Critical couplings of the tail 1/r⁸ − 1/r¹² outside a hard core, from Birman–Schwinger traces

In the continuum in three dimensions, H = −∇² − g v(r) (ħ = 1, mass ½), with v(r) = 1/r⁸ − 1/r¹² outside a hard core at r = 1, where the wavefunction vanishes. Bound states with ℓ = 0 appear at couplings g₁ < g₂ < …. Bound the first two from the sums Tₙ = Σⱼ gⱼ⁻ⁿ, then repeat for ℓ = 1 and for ℓ = 2.

Bounds are rounded outwards (lower ones down, upper ones up). Percentages come from the printed numbers.

At zero energy the decaying radial function is f/r, with f″ = −g v f and f(∞) = 1. It fits the core when the Jost function D(g) = f(1) vanishes. In f = Σ(−g)ⁿfₙ, with f₀ = 1, the step from v fₙ to fₙ₊₁ turns r^(−p) into r^(2−p)/((p − 2)(p − 1)). With D = Σ(−g)ⁿdₙ:

v f₀ = 1/r⁸ − 1/r¹²
f₁ = 1/(42r⁶) − 1/(110r¹⁰)
d₁ = 1/42 − 1/110 = 17/1155 ≈ 0.01471861
v f₁ = 1/(42r¹⁴) − 38/(1155r¹⁸) + 1/(110r²²)
f₂ = 1/(6552r¹²) − 19/(157080r¹⁶) + 1/(46200r²⁰)
d₂ = 1/6552 − 19/157080 + 1/46200 = 1633/30630600 ≈ 0.00005331270
d₃ ≈ 8.545849×10⁻⁸, d₄ ≈ 7.691497×10⁻¹¹, d₅ ≈ 4.426196×10⁻¹⁴

Decimals are shown rounded, and later steps use unrounded values. D is the determinant Π(1 − g/gⱼ) of a positive kernel, so T₁ = d₁, T₂ = d₁T₁ − 2d₂, and so on by Newton's identities:

T₂ = 289/1334025 − 1633/15315300 = 2883/26206180 ≈ 0.00011001222
T₃ = 961/593492900 − 1633/2081079000 + 17553311/68467201803000 ≈ 1.0909138×10⁻⁶
T₄ ≈ 1.6056740×10⁻⁸ − 5.865048×10⁻⁹ + 1.257831×10⁻⁹ − 3.07660×10⁻¹⁰ ≈ 1.1141863×10⁻⁸
T₅ ≈ 1.1432393×10⁻¹⁰

Positivity means Tₙ^(−1/n) < g₁ < Tₙ₋₁/Tₙ. By Bonferroni's inequalities, the first zero of D cut off at order n is a lower bound for odd n and an upper one for even n. A validated node count gives 97.36248 < g₁ < 97.36249, and brackets give each printed bound's relative error, from the middle of that interval.

n | Tₙ^(−1/n) | Tₙ₋₁/Tₙ | zero at order n
1 | 67.9 (30%) | none | 67.9 (30%)
2 | 95.3 (2.1%) | 133.8 (37%) | 120.8 (24%)
3 | 97.14 (0.23%) | 100.9 (3.6%) | 96.40 (0.99%)
4 | 97.333 (0.030%) | 97.92 (0.57%) | 97.420 (0.059%)
5 | 97.3582 (0.0044%) | 97.459 (0.099%) | 97.3602 (0.0023%)

Four traces also define a 2×2 Ritz problem, (T₁ − gT₂)(T₃ − gT₄) = (T₂ − gT₃)², or g² − 1233.699g + 110919.2 = 0. Its roots G₁ ≈ 97.635 and G₂ ≈ 1136.1 give g₁ ≤ 97.64, 2.0 times closer than T₃/T₄, and g₂ ≤ 1137. Taking G₂⁻⁴ ≈ 6.00×10⁻¹³ out of T₄ raises that trace's bound from 97.3330 to g₁ ≥ 97.3344, which removes 4.7% of its error. Taking G₁⁻² ≈ 0.00010490 out of T₂ gives g₂ ≥ 442, which is 16% below the node count's g₂ ≈ 526.04.

For ℓ = 1, the divisor is (p − 2)(p + 1):
v f₀ = 1/r⁸ − 1/r¹²
f₁ = 1/(54r⁶) − 1/(130r¹⁰)
d₁ = 1/54 − 1/130 = 19/1755 ≈ 0.01082621
v f₁ = 1/(54r¹⁴) − 46/(1755r¹⁸) + 1/(130r²²)
f₂ = 1/(9720r¹²) − 23/(266760r¹⁶) + 1/(59800r²⁰)
d₂ = 1/9720 − 23/266760 + 1/59800 = 709/21238200 ≈ 0.00003338324
d₃ ≈ 4.798883×10⁻⁸, d₄ ≈ 3.977988×10⁻¹¹
T₂ = 361/3080025 − 709/10619100 = 54313/1076776740 ≈ 0.00005044035
T₃ = 54313/99460167300 − 709/1961739000 + 415391/2885330952504 ≈ 3.286304×10⁻⁷
T₄ ≈ 3.557822×10⁻⁹ − 1.683863×10⁻⁹ + 5.195372×10⁻¹⁰ − 1.591195×10⁻¹⁰ ≈ 2.234377×10⁻⁹
Then g² − 1618.251g + 215436.3 = 0, so 145.45 ≤ g₁ ≤ 146.37 and, from T₂, 515 ≤ g₂ ≤ 1472.

For ℓ = 2, the divisor is (p − 2)(p + 3):
v f₀ = 1/r⁸ − 1/r¹²
f₁ = 1/(66r⁶) − 1/(150r¹⁰)
d₁ = 1/66 − 1/150 = 7/825 ≈ 0.008484848
v f₁ = 1/(66r¹⁴) − 6/(275r¹⁸) + 1/(150r²²)
f₂ = 1/(13464r¹²) − 1/(15400r¹⁶) + 1/(75000r²⁰)
d₂ = 1/13464 − 1/15400 + 1/75000 = 607/26775000 ≈ 0.00002267040
d₃ ≈ 2.945452×10⁻⁸, d₄ ≈ 2.258396×10⁻¹¹
T₂ = 49/680625 − 607/13387500 = 4797/179987500 ≈ 0.00002665185
T₃ = 1599/7070937500 − 607/3155625000 + 597039967/6756631756875000 ≈ 1.221455×10⁻⁷
T₄ ≈ 1.03638644×10⁻⁹ − 6.0420816×10⁻¹⁰ + 2.4991711×10⁻¹⁰ − 9.033583×10⁻¹¹ ≈ 5.917596×10⁻¹⁰
Then g² − 2072.397g + 382726.7 = 0, so 202.75 ≤ g₁ ≤ 205.0 and, from T₂, 592 ≤ g₂ ≤ 1868.

In these two cases node counts give g₁ ≈ 145.56 and 203.04, and g₂ ≈ 632.30 and 748.36, so g₂/g₁ goes from 5.40 to 4.34 and 3.69. Bargmann's 1/T₁ now falls short of g₁ by 37% and 42%, and T₂^(−1/2) by 3.3% and 4.6%. Since 205.0 < 442, the first ℓ = 2 level binds before the second ℓ = 0 level.